Cutting an acyclic C₁₀H₁₂ anion into fragments: lower bounds in the Hubbard model

The neutral parent is C₁₀H₁₂, with the SMILES [CH2]C(=C)C=CC=CC([CH2])=C. Its 10 carbons, numbered in that order, have one π orbital each, and the nine bonds are 1–2–3, 4–5–6–7–8–9, 2–4 and 8–10. The Hamiltonian is H = −t Σ hᵢⱼ + U Σ nᵢ↑nᵢ↓, where hᵢⱼ = Σσ (c†ᵢσ cⱼσ + h.c.) hops along a bond. Here t = 1 and U = 8, so energies are in units of t.

We bound E₀, the lowest energy of this finite lattice model with 11 π electrons, using interacting pieces of at most five atoms.

Bounds are rounded outwards (lower ones down, upper ones up, after a tiny safety margin that can shift even round values). Gaps and percentages come from the printed numbers.

From above, the best determinant found gives 4.770 and a Lanczos vector of spin 3/2 over 52,920 determinants gives E₀ ≤ 3.627, with a hopping energy of −6.45. For a lower bound, put xᵢ = nᵢ − 1 and qᵢ = xᵢ²/2. Since Σxᵢ = 1, the on-site terms equal 8Σqᵢ + 4, and any multiple μ(Σxᵢ − 1) can be subtracted. If H is cut into pieces, E₀ is at least the sum of their lowest eigenvalues, each taken over all electron numbers N and spins S (Anderson's bound).

Start with the bonds. Each term is shared equally among those of the nine pieces that contain it. Here μ = 3.6, which leaves a constant of 7.6. Like pieces share a row.

piece | how many | N, S | energy ≥
−h₁₂ + 8q₁ + (8/3)q₂ − 3.6x₁ − 1.2x₂ | 4 | 2, 0 | −0.775
−h₂₄ + (8/3)q₂ + 4q₄ − 1.2x₂ − 1.8x₄ | 2 | 2, 0 | −0.953
−h₄₅ + 4(q₄ + q₅) − 1.8(x₄ + x₅) | 3 | 2, 0 | −0.829

So E₀ ≥ 7.6 − 4×0.775 − 2×0.953 − 3×0.829 = 0.107. The pieces' ground states disagree: ⟨q₄⟩ is 0.073 in {4, 5} but 0.094 in {2, 4} (the symmetry-averaged trial state has 0.106). Moving a little of a term to the piece where it contributes the higher energy raises the sum.

The next table tunes the shares, then adds a free-electron piece that spans the whole graph (its minimum is −Σ|one-electron levels|), and then lets overlapping pieces trade terms Sᵢ·Sⱼ, xᵢxⱼ and longer hops that cancel in the sum. Each entry has its own tuned μ. A piece that lies inside a larger one is dropped.

pieces | how many | atoms in each | equal | tuned | free piece | trades | gap/hopping energy | seconds
bonds | 9 | 2 | 0.153 | 0.169 | 0.392 | 0.392 | 50% | 0.5
stars (an atom and its neighbours) | 6 | 3–4 | 2.691 | 3.068 | 3.068 | 3.068 | 8.7% | 0.8
connected triples | 10 | 3 | 2.194 | 2.498 | 2.498 | 2.498 | 18% | 0.8
connected sets of four | 9 | 4 | 2.476 | 3.241 | 3.241 | 3.261 | 5.7% | 1.6
bonds with all their neighbours | 5 | 4–5 | 2.800 | 3.424 | 3.424 | 3.425 | 3.1% | 2.3

For the bonds with all their neighbours, the three steps remove 75%, 0% and 0.1% of the equal shares' gap.

Here is a whole certificate on the bonds with all their neighbours, with the shares from the column “tuned” rounded. Here μ = 2.68, which leaves a constant of 6.68. Copies are images under the symmetries of H. A piece's slack is its mean in the symmetry-averaged trial state less its bound.

piece | copies | N, S | energy ≥ | slack
−(h₁₂ + h₂₃ + h₂₄) − 0.43h₄₅ + 8(q₁ + q₂ + q₃) + 5.7q₄ + 1.75q₅ − 2.68(x₁ + x₂ + x₃) − 1.91x₄ − 0.59x₅ | 2 | 6, 1 | −1.170 | 0.050
0.01(q₄ + q₅) | 2 | 2, 0 or 2, 1 | −0.001 | 0.003
−0.57(h₄₅ + h₆₇) − h₅₆ + 2.29(q₄ + q₇) + 6.24(q₅ + q₆) − 0.77(x₄ + x₇) − 2.09(x₅ + x₆) | 1 | 5, 1/2 | −0.923 | 0.104

So E₀ ≥ 6.68 − 2×1.170 − 2×0.001 − 0.923 = 3.415. The slacks of all copies add up to 0.210, which is this certificate's gap up to rounding, and 50% of that lies in the piece on {4, 5, 6, 7}. The best entry in the table of all the cuts gives 3.425 ≤ E₀ ≤ 3.627.